Ground-state phase diagram of the lattice gas on the rectangular lattice

The infinite rectangular lattice consists of the integer points (x, y), with metric R² = x² + 2y². Each site has an occupation n = 0 or 1, and H = Σ V nᵢnⱼ + Σ W nᵢnⱼnₖ − Σ μ nᵢ, counting each pair once, with couplings labelled by symmetry class. W acts on every image of the straight row (0,0), (1,0), (2,0) (1 per site).

class | R² | example | pairs per site
1 | 1 | (0,0) to (1,0) | 1
2 | 2 | (0,0) to (0,1) | 1

Bound the ground-state energy per site, E₀, for all real V₁, V₂, W and μ.

With spatial averages θ = ⟨n⟩, P = ⟨nᵢnⱼ⟩ and T = ⟨nᵢnⱼnₖ⟩, the energy per site is E = −μθ + V₁P₁ + V₂P₂ + WT. An inequality that holds in every state of a small cluster can be averaged over all the cluster's symmetry images. That makes it a linear constraint on these moments in any configuration, periodic or not. Below, a, b, c, … are the values on a cluster's sites, in order, and brackets give the classes of their pairs.

On the pair a (0,0), b (0,1) [in class 2], L₁ = ⟨b(1−a)⟩ = θ − P₂ ≥ 0.
On the sites of L₁, L₂ = ⟨(1−a)(1−b)⟩ = 1 − 2θ + P₂ ≥ 0.
On (0,0), (1,0) [in class 1], L₃ = ⟨(1−a)(1−b)⟩ = 1 − 2θ + P₁ ≥ 0.
On the straight row a (0,0), b (1,0), c (2,0) [ab, bc in class 1; abc in T], ⟨ab(1−c) + bc(1−a)⟩ = 2P₁ − 2T, so L₄ = P₁ − T ≥ 0.
On the sites of L₄, L₅ = ⟨b(1−a)(1−c)⟩ = θ − 2P₁ + T ≥ 0.

These, with the obvious P₂ ≥ 0 and T ≥ 0, enclose a polytope with 8 vertices. As E is linear, its least value at a vertex bounds E₀ from below.

vertex | k with Lₖ = 0 | θ | P₁ | P₂ | T | E
I | 1, 2, 3, 4, 5 | 1 | 1 | 1 | 1 | V₁ + V₂ + W − μ
II | 1, 4, 5 | 0 | 0 | 0 | 0 | 0
III | 2, 4, 5 | 1/2 | 1/2 | 0 | 1/2 | (V₁ + W − μ)/2
IV | 1, 3, 4 | 1/2 | 0 | 1/2 | 0 | (V₂ − μ)/2
V | 2, 3, 4 | 1/2 | 0 | 0 | 0 | −μ/2
VI | 1, 3, 5 | 2/3 | 1/3 | 2/3 | 0 | (V₁ + 2V₂ − 2μ)/3
VII | 2, 3, 5 | 2/3 | 1/3 | 1/3 | 0 | (V₁ + V₂ − 2μ)/3
VIII | 2, 5 | 1/2 | 1/4 | 0 | 0 | (V₁ − 2μ)/4

Periodic structures realize these:
I: the full lattice.
II: the empty lattice.
III: particles only where y ≡ 0 mod 2 (2-site cell).
IV: particles only where x ≡ 0 mod 2 (2-site cell).
V: particles only where x + y ≡ 0 mod 2 (2-site cell).
VI: vacancies only where x ≡ 0 mod 3 (3-site cell).
VII: vacancies only where x − y ≡ 0 mod 3 (3-site cell).
VIII: particles only where x + 2y ≡ 0, 1 mod 4 (4-site cell).

As all 8 are realized, the bound is always exact. A realized vertex is a ground state wherever no adjacent vertex (in brackets) is lower, for example:
VI: 2V₁ + V₂ + 3W ≥ μ (I), 2μ ≥ V₁ + 2V₂ (II), μ ≥ 2V₁ + V₂ (IV), V₂ ≤ 0 (VII).
VII: 2V₁ + 2V₂ + 3W ≥ μ (I), μ ≥ 2V₁ + 2V₂ (V), V₂ ≥ 0 (VI), 2μ ≥ V₁ + 4V₂ (VIII).
VIII: 2μ ≥ V₁ (II), V₁ + 2W ≥ 0 (III), V₁ ≤ 0 (V), V₁ + 4V₂ ≥ 2μ (VII).

The last table starts from the box in which each moment has its own range, and admits the Lₖ by cluster size. It counts the region's vertices and those that a structure realizes. The searches whose results were kept took under 0.01 s, with candidate clusters and inequalities already listed.

inequalities | vertices | realized | relative volume
none | 16 | 2 | 98.7
up to 2 sites | 12 | 4 | 20.6
up to 3 sites | 8 | 8 | 1.00